Weighted cluster bounds for the Hubbard model of linear [N]phenylene

An infinite chain of C6H2 units is modelled by one π orbital on each of the sites A, B, C, D, E, F (carbon). Each cell's bonds, with the far end's cell offset in brackets, are of three types:
  α: A–B, A–F, C–D, D–E, with t = 2.4
  β: B–C, E–F, with t = 2.4
  γ: B–F(1), C–E(1), with t = 2.2
Coordination numbers are 2 for A and D, and 3 for B, C, E and F.

  H = −Σ_bonds t T_ij + Σ_sites (U/2) q_i²,

with T_ij = Σ_σ (c†_iσ c_jσ + h.c.) and q_i = n_i − 1. Here U = 8. Energies are in eV. There are n = 7/6 electrons per site, or 7 per cell (the neutral chain has 6 per cell, so it is doped), and e is the ground-state energy per site. How well do clusters of 2 to 8 sites, and stars, bound e from below?

Bounds are rounded outwards (lower ones down, upper ones up), and levels are rounded down unless marked “about”. Unless stated otherwise, gaps and percentages come from the printed numbers.

Single bonds. Sharing each site's terms equally among its bonds writes H − μ Σ q_i, with μ = 6.6, as a sum of two-site operators h.
  α, 4 per cell (1 = A, 2 = B): h = −2.4 T_12 + 2 q_1² + (4/3) q_2² − 3.3 q_1 − 2.2 q_2. With N = 0 to 4 electrons the lowest levels are 53/6, 1.8592, −3.4749, −3.4931 and −13/6.
  β, 2 per cell (1 = B, 2 = C): h = −2.4 T_12 + (4/3)(q_1² + q_2²) − 2.2(q_1 + q_2). The levels are 106/15, 17/15, 4/3 − (4/15)√349 ≥ −3.6485, −49/15 and −26/15.
  γ, 2 per cell (1 = B, 2 = F): h = −2.2 T_12 + (4/3)(q_1² + q_2²) − 2.2(q_1 + q_2). The levels are 106/15, 4/3, 4/3 − (2/15)√1189 ≥ −3.2643, −46/15 and −26/15.
A cell has ⟨Σ q_i⟩ = 1, so e ≥ [4 × (−3.4931) + 2 × (−3.6485) + 2 × (−3.2643) + 6.6]/6 = −3.5330.

Stars. Give each site its own terms, with μ = 2, and half of each of its bonds. Its neighbours then enter through a single orbital 2, with hopping ½√(Σt²).
  A and D: Σt² = 2 × 2.4², so h = −√2.88 T_12 + 4 q_1² − 2 q_1, with lowest levels 6, 3 − 0.6√33 ≥ −0.4468, −2.1112, 1 − 0.2√97 ≥ −0.9698 and 2 for N = 0 to 4.
  B, C, E and F: Σt² = 2 × 2.4² + 2.2², so h = −√4.09 T_12 + 4 q_1² − 2 q_1, with lowest levels 6, 3 − 0.1√1309 ≥ −0.6181, −2.6870, 1 − 0.1√509 ≥ −1.2562 and 2 for N = 0 to 4.
So e ≥ [2 × (−2.1112) + 4 × (−2.6870) + 2]/6 ≥ −2.1618.

Upper bounds come from trial states. Uncorrelated sites, filled at random so as to minimize just the on-site terms, have energy 2/3. A Hartree–Fock state in a doubled cell (local spins up to 0.20, hardly any net spin) gives e ≤ −1.1992. Matrix-product states of bond dimension 16, 40 and 100 give e ≤ −1.4136, −1.4941 and −1.5183. A gap is the distance from a lower bound to −1.5183, relative to the energy 2/3 + 1.5183 ≈ 2.1850 gained over the uncorrelated sites.

Anderson's clusters. Averaging a ground state over the lattice's symmetries keeps its energy and gives equivalent terms equal means. The equivalent sites are A ~ D and B ~ C ~ E ~ F. So if a cluster operator h has the same total coefficient, for each type of term, as one cell of H − μ Σ q_i, then 6e − μ = ⟨h⟩, which is at least the lowest level λ of h over all sectors of particle number and Sᶻ. Each bound has its own best μ, and a cluster's means refer to a mixture of the lowest states of h with the right density. Several clusters (I, II, …) may share h, and then their λ add. In equal sharing, each of them counts once for every symmetric copy that it has per cell. The table gives the lower bound on e when each total is shared equally, and when the shares are optimized. Sites are named by position, so B1 is site B of cell 1.
row | sites | shape | bonds | largest sector | equal weights | optimized | gap | seconds
(a) | A0 B0 C0; B0 C0 E1 | path; path | 1α 1β; 1β 1γ | 9 | −3.2056 | −2.8755 | 62% | 0.1
(b) | A0 B0 C0; A0 B0 F1 | path; path | 1α 1β; 1α 1γ | 9 | −2.6896 | −2.6395 | 51% | 0.1
(c) | A0 B0 C0 E1 | path | 1α 1β 1γ | 36 | −2.7477 | −2.6431 | 51% | <0.1
(d) | A0 B0 C0 F1 | star | 1α 1β 1γ | 36 | −2.3516 | −2.1211 | 28% | <0.1
(e) | A0 B0 C0 E1 F1 | 4-ring, one dangling site | 1α 2β 2γ | 100 | −2.6101 | −2.0890 | 26% | 0.2
(f) | A0 B0 C0 F0 F1 | tree | 2α 1β 1γ | 100 | −2.3071 | −1.9553 | 20% | 0.2
(g) | A0 B0 C0 D0 E1 F1 | 4-ring, two dangling sites | 2α 2β 2γ | 400 | −2.2372 | −2.0026 | 22% | 0.3
(h) | A0 B0 C0 D0 E0 F0 E1 | 6-ring, one dangling site | 4α 2β 1γ | 1225 | −2.1727 | −1.9030 | 18% | 2
(i) | A0 B0 C0 D0 A1 E1 F1 | 4-ring, three dangling sites | 3α 2β 2γ | 1225 | −2.0437 | −1.9305 | 19% | 1
(j) | A0 B0 C0 D0 E0 F0 E1 F1 | 4-ring, 6-ring | 4α 3β 2γ | 4900 | −1.8222 | −1.7229 | 9.4% | 8
(k) | A0 B0 C0 D0 A1 D1 E1 F1 | 4-ring, four dangling sites | 4α 2β 2γ | 4900 | −1.8452 | −1.8452 | 15% | 2
With equal weights (c) and (e) each lose to some smaller cluster. At equal size, optimized (f) beats (e) despite having fewer bonds.

Number the sites as listed, from 1. Row (a) has bonds α 12, β 23 in I and β 12, γ 23 in II. Its optimized weights, at μ = 3.84, round to
  h on I = −9.6 T_12 − 3.24 T_23 + 8 q_1² + 7.97 q_2² + 1.04 q_3² − 7.68 q_1 − 8.78 q_2 + 0.31 q_3.
  h on II = −1.56 T_12 − 4.4 T_23 + 0.45 q_1² + 3.96 q_2² + 2.58 q_3² + 0.17 q_1 − 4.04 q_2 − 3.02 q_3.
With 0, 1, 2, … electrons the lowest levels are about 33.16, 7.11, −12.65, −14.264, −14.264, −9.10, 0.86 on I; 13.88, 2.38, −6.17, −6.830, −6.827, −4.38, 0.10 on II. The proved minima give e ≥ [−14.2641 − 6.8300 + 3.84]/6 ≥ −2.8757. A separate certificate, not shown, has less rounded coefficients, and its own minima over all particle numbers give −2.8755.

Row (e) has bonds α 12, β 23 45, γ 25 34. Its optimized weights, at μ = 2.97, round to
  h = −9.6 T_12 − 4.11 T_23 − 0.69 T_45 − 3.68 T_25 − 0.72 T_34 + 8 q_1² + 14.67 q_2² + 0.56 q_3² + 0.47 q_4² + 0.3 q_5² − 5.94 q_1 − 10.97 q_2 − 0.27 q_3 − 0.44 q_4 − 0.2 q_5.
The levels are about 41.82, 10.04, −10.41, −13.13, −15.07, −15.504, −15.506, −15.42, −14.81, −7.62, 6.18. The proved minimum gives e ≥ [−15.5056 + 2.97]/6 ≥ −2.0893. A separate certificate with less rounded coefficients gives −2.0890.

Row (f) has bonds α 12 14, β 23, γ 25. Its optimized weights, at μ = 2.5, round to
  h = −7.5 T_12 − 2.1 T_14 − 4.8 T_23 − 4.4 T_25 + 8 q_1² + 12.76 q_2² + 1.2 q_3² + 1.2 q_4² + 0.84 q_5² − 5 q_1 − 7.86 q_2 − 0.5 q_3 − 1.33 q_4 − 0.31 q_5.
The levels are about 39.00, 12.47, −5.29, −9.77, −13.19, −14.236, −14.232, −13.93, −12.74, −4.62, 9.00. The proved minimum gives e ≥ [−14.2357 + 2.5]/6 ≥ −1.9560. A separate certificate with less rounded coefficients gives −1.9553.

Row (h) has bonds α 12 16 34 45, β 23 56, γ 37. In its certificate, at μ = 2.75, h is the sum over rows of the coefficient times the average of the operators.
operators | equal share | mean at equal shares (uncertified) | optimized coefficient, rounded
T_ij on α bonds, total −9.6:
  T_12 | 1/4 | 1.26 | −0.76
  T_16 | 1/4 | 1.08 | −0.83
  T_34 | 1/4 | 0.69 | −6.29
  T_45 | 1/4 | 1.24 | −1.72
T_ij on β bonds, total −4.8:
  T_23 | 1/2 | 0.70 | −4.07
  T_56 | 1/2 | 1.15 | −0.73
q_i² on A and D, total 8:
  q_1² | 1/2 | 0.34 | 1.53
  q_4² | 1/2 | 0.36 | 6.47
q_i² on B, C, E and F, total 16:
  q_2² | 1/5 | 0.35 | 1.65
  q_3² | 1/5 | 0.39 | 10.35
  q_5² | 1/5 | 0.35 | 1.36
  q_6² | 1/5 | 0.38 | 0.7
  q_7² | 1/5 | 0.39 | 1.94
q_i on A and D, total −5.5:
  q_1 | 1/2 | 0.16 | −1.27
  q_4 | 1/2 | 0.24 | −4.23
q_i on B, C, E and F, total −11:
  q_2 | 1/5 | 0.19 | −1.22
  q_3 | 1/5 | 0.06 | −6.84
  q_5 | 1/5 | 0.11 | −1.65
  q_6 | 1/5 | 0.20 | −0.63
  q_7 | 1/5 | 0.19 | −0.66
The terms that leave no choice add −4.4 T_37.
The levels are about 40.50, 18.07, 2.81, −2.23, −6.16, −9.57, −12.13, −13.79, −14.169, −14.163, −13.47, −12.38, −11.02, −3.89, 7.50. The proved minimum gives e ≥ [−14.1686 + 2.75]/6 = −1.9031. A separate certificate with less rounded coefficients gives −1.9030. Equal weights let ⟨T_12⟩ exceed ⟨T_34⟩ by 0.57, and the optimum brings both to about 1.11.

Reweighting (h) gains 0.2697, or 41% of its gap at equal weights. By the unrounded bounds of separate runs, reweighting only T_ij gives 53% of that gain, only q_i gives 6% and only q_i² gives 1%. Reweighting all but T_ij gives 10%, all but q_i gives 71% and all but q_i² gives 65%.

The gap 0.3847 of (h) splits among the terms of H by the difference of their uncertified means:
term | coefficient per site | mean in the bound | in the best trial state | part of the gap
T_ij on α bonds | −1.6 | 1.1054 | 1.1152 | −0.0157
T_ij on β bonds | −0.8 | 0.8773 | 0.7030 | 0.1394
T_ij on γ bonds | −11/15 | 1.1413 | 0.7556 | 0.2828
q_i² on A and D | 4/3 | 0.3149 | 0.3139 | −0.0013
q_i² on B, C, E and F | 8/3 | 0.3692 | 0.3615 | −0.0205

Result: −1.7229 ≤ e ≤ −1.5183 eV, a gap of 9.4%. The lower bound comes from row (j), by a separate certificate that is not shown. The best mean-field energy found, −1.1992, is too high by 0.3191 to 0.5237.